From DQG towards DQG+T1+T2, one inequality at a time: cyclic C₂H₅B, (6e, 7o)

The model geometry is C2v, with these bond lengths in Å: C1–C2 1.54; each B–C 1.54; C1–H1, C1–H2, C2–H3, C2–H4 1.09; B–H5 1.19. Angle: H1–C1–C2 118°. Dihedrals: B–C1–C2–H3 −110°, H5–B–C1–C2 180°. H is the Coulomb Hamiltonian of 6 electrons in the 7 natural orbitals of a ¹A₁ CASSCF/def2-SVP solution, with 8 inner orbitals (4 a₁, 1 a₂, 1 b₁, 2 b₂) kept full. This finite model is defined by its integrals in double precision, and its lower bounds say nothing about the continuum.

Orbitals (C2v labels; main atomic weights; outer means beyond the valence shells):
1 (a₁): σ(B–C); C 2p 62%, B 2s 22%
2 (a₁): σ(B–H5); H5 1s 49%, B 2p 31%
3 (b₂): σ(B–C); B 2p 47%, C 2p 44%
4 (b₂): σ*(B–C); B 2p 48%, C 2p 38%
5 (a₁): σ*(B–H5); B 2s 51%, H5 1s 31%
6 (a₁): σ*(B–C, B–H); B 2p 43%, H5 1s 18%, C 2s 12%, non-valence 12%
7 (b₁): partly outer

The determinant Φ with occupations |2220000⟩ lies at −103.1900 hartree. E is H's lowest singlet eigenvalue, in millihartree (mEh) from there, and −E will be called the correlation energy. Starting from the DQG lower bound, how much does each short violated inequality of type T1 or T2 buy?

Energy bounds are rounded outwards (lower ones down, upper ones up). The gaps and percentages that follow come from the printed numbers.

⟨H⟩ is linear in the one- and two-electron density matrices (the moments), so its minimum under conditions that every state obeys is a lower bound, here certified in interval arithmetic. The minimizing moments are called the optimum. With annihilators a, occupations n = a†a and their total N, ⟨B†B⟩ ≥ 0 for any linear combination B of monomials aa (D), a†a† (Q) or a†a (G). For aaa (T1) or a†aa (T2), the three-electron terms cancel in ⟨B†B + BB†⟩ ≥ 0. The moments are spin-invariant, and obey the sum rules ⟨X(N − 6)⟩ = ⟨XS_z⟩ = 0 for X = 1 or a†a.

Full CI (152 ¹A₁ functions) gives a state Ψ with the leading weights |2220000⟩ 0.969, |2202000⟩ 0.0061, |1211100⟩ 0.0053, |2020002⟩ 0.0039, |2020200⟩ 0.0039, |1211010⟩ 0.0027 and occupations 1.986, 1.975, 1.975, 0.024, 0.021, 0.010, 0.008. Ψ proves E ≤ −51.7418 and is numerically exact, so a lower bound's gap to that is its own slack. DQG gives E ≥ −56.02, a gap of 8.3% of the correlation energy, and DQG+T1+T2 gives E ≥ −51.7813 (0.076%, in 1.6 s). Each step below finds a few monomials that expose a violation in the last optimum, imposes the condition on all their combinations (a small block of its matrix), and minimizes again. Progress is given as a share of the way from DQG to DQG+T1+T2. Moments are uncertified, and those of the DQG optimum include the occupations 1.985, 1.974, 1.971, 0.027, 0.022, 0.012, 0.010.

Step 1. The optimum violates T2 on orbitals 2 [σ(B–H5)], 3 [σ(B–C)], 4 [σ*(B–C)] and 5 [σ*(B–H5)]. Take B₁ = a†₂↓a₅↓a₃↑ and B₂ = a†₂↓a₄↓a₂↑ (braces are anticommutators).
rounded mean of | Ψ | DQG
{B₁†, B₁} = (1−n₂↓)n₃↑n₅↓ + n₂↓(1−n₃↑)(1−n₅↓) = n₂↓ − n₂↓n₃↑ − n₂↓n₅↓ + n₃↑n₅↓ | 0.0144 | 0.0162
{B₂†, B₂} = n₂↑(1−n₂↓)n₄↓ + (1−n₂↑)n₂↓(1−n₄↓) | 0.0007 | 0.0000
{B₁†, B₂} = [(1−n₂↓) + n₂↓]a†₃↑a†₅↓a₄↓a₂↑ = a†₃↑a†₅↓a₄↓a₂↑ | −0.0016 | −0.0046
In the last column B₂ has a mean square of about zero, which by Cauchy–Schwarz leaves no room for such a cross term. For B = B₁ + 3B₂, ⟨B†B + BB†⟩ = 0.0162 + 9×0.0000 − 6×0.0046 = −0.0114, against 0.0111 in Ψ. Then E ≥ −55.83, up by 0.19, and 4.5% of the way.

Step 2. The optimum violates T1 on orbitals 1 [σ(B–C)], 2 [σ(B–H5)], 3 [σ(B–C)], 4 [σ*(B–C)] and 5 [σ*(B–H5)]. Take B₁ = a₄↑a₂↓a₁↑ and B₂ = a₅↑a₃↑a₂↓.
rounded mean of | Ψ | after step 1
{B₁†, B₁} = n₁↑n₂↓n₄↑ + (1−n₁↑)(1−n₂↓)(1−n₄↑) = 1 − n₁↑ − n₂↓ − n₄↑ + n₁↑n₂↓ + n₁↑n₄↑ + n₂↓n₄↑ | 0.0090 | 0.0116
{B₂†, B₂} = n₂↓n₃↑n₅↑ + (1−n₂↓)(1−n₃↑)(1−n₅↑) | 0.0030 | 0.0003
{B₁†, B₂} = −[n₂↓ + (1−n₂↓)]a†₁↑a†₄↑a₅↑a₃↑ = −a†₁↑a†₄↑a₅↑a₃↑ | 0.0048 | 0.0049
In the last column the cross term's size exceeds the Cauchy–Schwarz limit √(0.0116×0.0003) = 0.0019. For B = B₁ − 2B₂, ⟨B†B + BB†⟩ = 0.0116 + 4×0.0003 − 4×0.0049 = −0.0068, against 0.0018 in Ψ. Then E ≥ −55.75, up by 0.08, and 6.4% of the way.

Step 3. The optimum violates T2 on orbitals 2 [σ(B–H5)], 3 [σ(B–C)], 4 [σ*(B–C)] and 6 [σ*(B–C, B–H)]. Take B₁ = a†₂↓a₆↑a₃↑ and B₂ = a†₂↓a₄↑a₂↑.
rounded mean of | Ψ | after step 2
{B₁†, B₁} = (1−n₂↓)n₃↑n₆↑ + n₂↓(1−n₃↑)(1−n₆↑) = n₂↓ − n₂↓n₃↑ − n₂↓n₆↑ + n₃↑n₆↑ | 0.0128 | 0.0130
{B₂†, B₂} = n₂↑(1−n₂↓)n₄↑ + (1−n₂↑)n₂↓(1−n₄↑) | 0.0008 | −0.0003
{B₁†, B₂} = [(1−n₂↓) + n₂↓]a†₃↑a†₆↑a₄↑a₂↑ = a†₃↑a†₆↑a₄↑a₂↑ | −0.0023 | −0.0036
The last column's −0.0003 for B₂ is already impossible, and the cross term makes it worse. For B = B₁ + 3B₂, ⟨B†B + BB†⟩ = 0.0130 − 9×0.0003 − 6×0.0036 = −0.0113, against 0.0062 in Ψ. Then E ≥ −55.44, up by 0.31, and 14% of the way.

Step 4. The optimum violates T2 on orbitals 1 [σ(B–C)], 2 [σ(B–H5)] and 3 [σ(B–C)]. Take B₁ = a†₃↓a₂↑a₁↑ and B₂ = a†₁↓a₃↑a₂↑.
rounded mean of | Ψ | after step 3
{B₁†, B₁} = n₁↑n₂↑(1−n₃↓) + (1−n₁↑)(1−n₂↑)n₃↓ = n₃↓ + n₁↑n₂↑ − n₁↑n₃↓ − n₂↑n₃↓ | 0.0079 | 0.0111
{B₂†, B₂} = (1−n₁↓)n₂↑n₃↑ + n₁↓(1−n₂↑)(1−n₃↑) | 0.0031 | 0.0005
{B₁†, B₂} = [n₂↑ + (1−n₂↑)]a†₁↑a†₁↓a₃↓a₃↑ = a†₁↑a†₁↓a₃↓a₃↑ | 0.0042 | 0.0045
In the last column the cross term's size exceeds the Cauchy–Schwarz limit √(0.0111×0.0005) = 0.0024. For B = B₁ − 2B₂, ⟨B†B + BB†⟩ = 0.0111 + 4×0.0005 − 4×0.0045 = −0.0049, against 0.0035 in Ψ. Then E ≥ −55.42, up by 0.02, and 14% of the way.

Step 5. The optimum violates T1 on orbitals 1, 3 [σ(B–C)], 4 [σ*(B–C)], 5 [σ*(B–H5)] and 6 [σ*(B–C, B–H)]. Take B₁ = a₆↑a₅↑a₃↑ and B₂ = a₆↑a₄↑a₁↑.
rounded mean of | Ψ | after step 4
{B₁†, B₁} = n₃↑n₅↑n₆↑ + (1−n₃↑)(1−n₅↑)(1−n₆↑) = 1 − n₃↑ − n₅↑ − n₆↑ + n₃↑n₅↑ + n₃↑n₆↑ + n₅↑n₆↑ | 0.0090 | 0.0097
{B₂†, B₂} = n₁↑n₄↑n₆↑ + (1−n₁↑)(1−n₄↑)(1−n₆↑) | 0.0027 | 0.0014
{B₁†, B₂} = [n₆↑ + (1−n₆↑)]a†₃↑a†₅↑a₄↑a₁↑ = a†₃↑a†₅↑a₄↑a₁↑ | −0.0048 | −0.0049
In the last column the cross term's size exceeds the Cauchy–Schwarz limit √(0.0097×0.0014) = 0.0037. For B = B₁ + 2B₂, ⟨B†B + BB†⟩ = 0.0097 + 4×0.0014 − 4×0.0049 = −0.0043, against 0.0006 in Ψ. Then E ≥ −55.32, up by 0.10, and 17% of the way.

Step 6. The optimum violates T2 on orbitals 1 [σ(B–C)], 2 [σ(B–H5)] and 3 [σ(B–C)]. Take B₁ = a†₁↓a₃↑a₂↑ and B₂ = a†₂↓a₃↑a₂↑.
rounded mean of | Ψ | after step 5
{B₁†, B₁} = (1−n₁↓)n₂↑n₃↑ + n₁↓(1−n₂↑)(1−n₃↑) = n₁↓ − n₁↓n₂↑ − n₁↓n₃↑ + n₂↑n₃↑ | 0.0031 | 0.0019
{B₂†, B₂} = n₂↑(1−n₂↓)n₃↑ + (1−n₂↑)n₂↓(1−n₃↑) | 0.0004 | −0.0002
{B₁†, B₂} = −[n₂↑n₃↑ − (1−n₂↑)(1−n₃↑)]a†₂↓a₁↓ = (1 − n₂↑ − n₃↑)a†₂↓a₁↓ | −0.0003 | −0.0012
The last column's −0.0002 for B₂ is already impossible, and the cross term makes it worse. For B = B₁ + 2B₂, ⟨B†B + BB†⟩ = 0.0019 − 4×0.0002 − 4×0.0012 = −0.0037, against 0.0035 in Ψ. Then E ≥ −55.30, up by 0.02, and 17% of the way.

Step 7. The optimum violates T1 on orbitals 1, 3 [σ(B–C)], 4 [σ*(B–C)], 5 [σ*(B–H5)] and 6 [σ*(B–C, B–H)]. Take B₁ = a₆↑a₄↑a₃↑ and B₂ = a₆↑a₅↑a₁↑.
rounded mean of | Ψ | after step 6
{B₁†, B₁} = n₃↑n₄↑n₆↑ + (1−n₃↑)(1−n₄↑)(1−n₆↑) = 1 − n₃↑ − n₄↑ − n₆↑ + n₃↑n₄↑ + n₃↑n₆↑ + n₄↑n₆↑ | 0.0021 | 0.0028
{B₂†, B₂} = n₁↑n₅↑n₆↑ + (1−n₁↑)(1−n₅↑)(1−n₆↑) | 0.0026 | 0.0009
{B₁†, B₂} = [n₆↑ + (1−n₆↑)]a†₃↑a†₄↑a₅↑a₁↑ = a†₃↑a†₄↑a₅↑a₁↑ | −0.0022 | −0.0023
In the last column the cross term's size exceeds the Cauchy–Schwarz limit √(0.0028×0.0009) = 0.0016. For B = B₁ + B₂, ⟨B†B + BB†⟩ = 0.0028 + 0.0009 − 2×0.0023 = −0.0009, against 0.0003 in Ψ. Then E ≥ −55.23, up by 0.07, and 19% of the way.

Step 8. The optimum violates T1 on orbitals 1, 3 [σ(B–C)], 5 [σ*(B–H5)] and 6 [σ*(B–C, B–H)]. Take B₁ = a₅↑a₃↑a₁↑ and B₂ = a₆↑a₃↑a₁↑.
rounded mean of | Ψ | after step 7
{B₁†, B₁} = n₁↑n₃↑n₅↑ + (1−n₁↑)(1−n₃↑)(1−n₅↑) = 1 − n₁↑ − n₃↑ − n₅↑ + n₁↑n₃↑ + n₁↑n₅↑ + n₃↑n₅↑ | 0.0054 | 0.0039
{B₂†, B₂} = n₁↑n₃↑n₆↑ + (1−n₁↑)(1−n₃↑)(1−n₆↑) | 0.0025 | 0.0019
{B₁†, B₂} = [n₁↑n₃↑ − (1−n₁↑)(1−n₃↑)]a†₅↑a₆↑ = −(1 − n₁↑ − n₃↑)a†₅↑a₆↑ | 0.0035 | 0.0034
In the last column the cross term's size exceeds the Cauchy–Schwarz limit √(0.0039×0.0019) = 0.0027. For B = B₁ − B₂, ⟨B†B + BB†⟩ = 0.0039 + 0.0019 − 2×0.0034 = −0.0010, against 0.0009 in Ψ. Then E ≥ −55.17, up by 0.06, and 20% of the way.

Some later steps, taken in the same way:
step | type | the block's lowest eigenvalue | E ≥ | of the way | gap over −E
10 | T2 | −0.00074 | −55.09 | 22% | 6.5%
15 | T2 | −0.00030 | −55.04 | 23% | 6.4%
20 | T1 | −0.00024 | −54.93 | 26% | 6.2%
30 | T2 | −0.00055 | −54.84 | 28% | 6.0%
40 | T2 | −0.000099 | −54.71 | 31% | 5.7%

At step 10, withdrawing the block of step 1, 2, 3, 4, 5, 6, 7 or 8 would cost under 0.01, 0.03, 0.21, under 0.01, 0.20, 0.02, 0.05 or 0.08 mEh. After step 40, the whole matrices still have an eigenvalue of −0.0018 in T1 and −0.0031 in T2.